A moment hierarchy for Fe₁₄Gd₁₂ as a deltoidal icositetrahedron

Sites 1, 3, 5, 7, 9, 11, 13, 15, 17, 19, 20, 22, 24, 26 are Fe³⁺ (s = 5/2); sites 2, 4, 6, 8, 10, 12, 14, 16, 18, 21, 23, 25 are Gd³⁺ (s = 7/2). H = Σ J Sᵢ·Sⱼ over 48 bonds (model values, cm⁻¹):
J = 2 on the path 1–2–…–19, the path 20–21–…–26, 1–18, 1–25, 2–17, 2–20, 3–8, 4–7, 4–17, 5–16, 6–11, 6–15, 7–10, 8–20, 9–21, 10–22, 12–15, 12–22, 13–23, 14–19, 14–26, 16–19, 18–26, 20–25, 21–24, 23–26
It has 5.4×10²¹ states and 48 site symmetries. Enclose its ground-state energy E₀.

Bounds are rounded outwards (lower ones down, upper ones up). Gaps and percentages come from the printed bounds.

Luttinger–Tisza. As a matrix, J + diag(μ) ⪰ 0 for μ = 8.05 on {1,3,5,9,11,13,19,24}, 5.97 on {2,4,6,8,10,12,14,16,18,21,23,25} and 10.74 on {7,15,17,20,22,26}. Then H + ½Σ μSᵢ² is a sum of squares, and E₀ ≥ −½Σ μ s(s+1) = −½(8×8.05×8.75 + 12×5.97×15.75 + 6×10.74×8.75) ≥ −1127.84. With s² instead, unentangled states have ⟨H⟩ ≥ −841.42.

Or split H into solvable pieces and their symmetry images, and add up the minima. S(A) sums the spins on the sites A:
  2 S₇·S(4,6,8,10) ≥ −2×(5/2)×(14 + 1) = −75 [6 images]
  2 S₁·S(2,18,25) ≥ −2×(5/2)×(21/2 + 1) = −57.5 [8 images]
So E₀ ≥ −6×75 − 8×57.5 = −910. Luttinger–Tisza's optimum would make 2 S₇·S(4,6,8,10) ≈ −94, below its minimum.

Matrix-product states of spin 7 keeping 10, 30, 100 and 300 multiplets (330 s) certify E₀ ≤ −876.15, −886.15, −890.72 and −891.79. From below, minimize ⟨H⟩ over moments that obey ⟨O†O⟩ ≥ 0 for O in a growing span of operators, and two commutator conditions that any ground state meets. Quadratics are Sᵢ·Sⱼ, Sᵢ×Sⱼ and the symmetric traceless tensors SᵢᵃSⱼᵇ (also with i = j). Gaps are relative to the best trial energy, −891.79:
  the identity and the 26 spins, which is Luttinger–Tisza with the best μ (17 moments, <0.1 s): E₀ ≥ −1126.98, gap 26%
  + quadratics on the 48 bonds (156 moments, 0.2 s): E₀ ≥ −898.04, gap 0.70%
  + quadratics on 132 pairs within distance 2 (640 moments, 0.9 s): E₀ ≥ −894.00, gap 0.25%
  + quadratics on all 325 pairs (1333 moments, 11 s): E₀ ≥ −892.66, gap 0.098%
  + ⟨[H, Sᵢ·Sⱼ×Sₖ]⟩ = 0 (1333 moments, 12 s): no gain at this precision
  + ⟨[O†, [H, O]]⟩ ≥ 0 (1333 moments, 31 s): E₀ ≥ −892.59, gap 0.090%
  + Sᵢ(Sⱼ·Sₖ) and Sᵢ·Sⱼ×Sₖ on connected sites (4429 moments, 110 s): E₀ ≥ −892.08, gap 0.033%
So −34.311 ≤ E₀/26 ≤ −34.299. Entanglement gains at least −841.42 + 891.79 = 50.37 cm⁻¹, and the enclosure's width, 0.29, is 0.58% of that.

The quadratics gain 234.32 in reaching −892.66. That bound falls to −909.28 (7% of the gain lost) without Sᵢ·Sⱼ, falls to −1057.66 (70% of the gain lost) without Sᵢ×Sⱼ and barely changes without the tensors.

Uncertified mean ⟨Sᵢ·Sⱼ⟩ in the last relaxation (trial state in brackets), for 216 of the 325 pairs:
  distance 1: −9.38 (−9.38) on 24 pairs like 1–2, −9.20 (−9.20) on 24 pairs like 2–17
  distance 2: 5.94 (5.94) on 12 pairs like 1–3, 6.06 (6.06) on 24 pairs like 1–17, 11.88 (11.88) on 24 pairs like 2–4, 11.62 (11.64) on 12 pairs like 2–16, 5.90 (5.91) on 12 pairs like 7–15
  distance 3: −8.25 (−8.26) on 48 pairs like 1–4
  distance 4: 5.74 (5.75) on 12 pairs like 1–5
  distance 5: −8.05 (−8.08) on 24 pairs like 1–6
The pieces' gap of 2.0% arises as the trial state's unrounded correlations give 2 S₇·S(4,6,8,10) ≈ −73.6 against −75 and 2 S₁·S(2,18,25) ≈ −56.3 against −57.5.

With ⟨H⟩ at most the trial energy, quadratics and commutators certify that in any ground state ⟨Sᵢ·Sⱼ⟩, averaged over the 24 pairs like 2–17, is in [−9.22, −9.18], below the unentangled limit −8.75. Likewise 54.9 ≤ S(S+1) ≤ 59.2, so the total spin is 7. As no loop is frustrated, Lieb–Mattis agrees.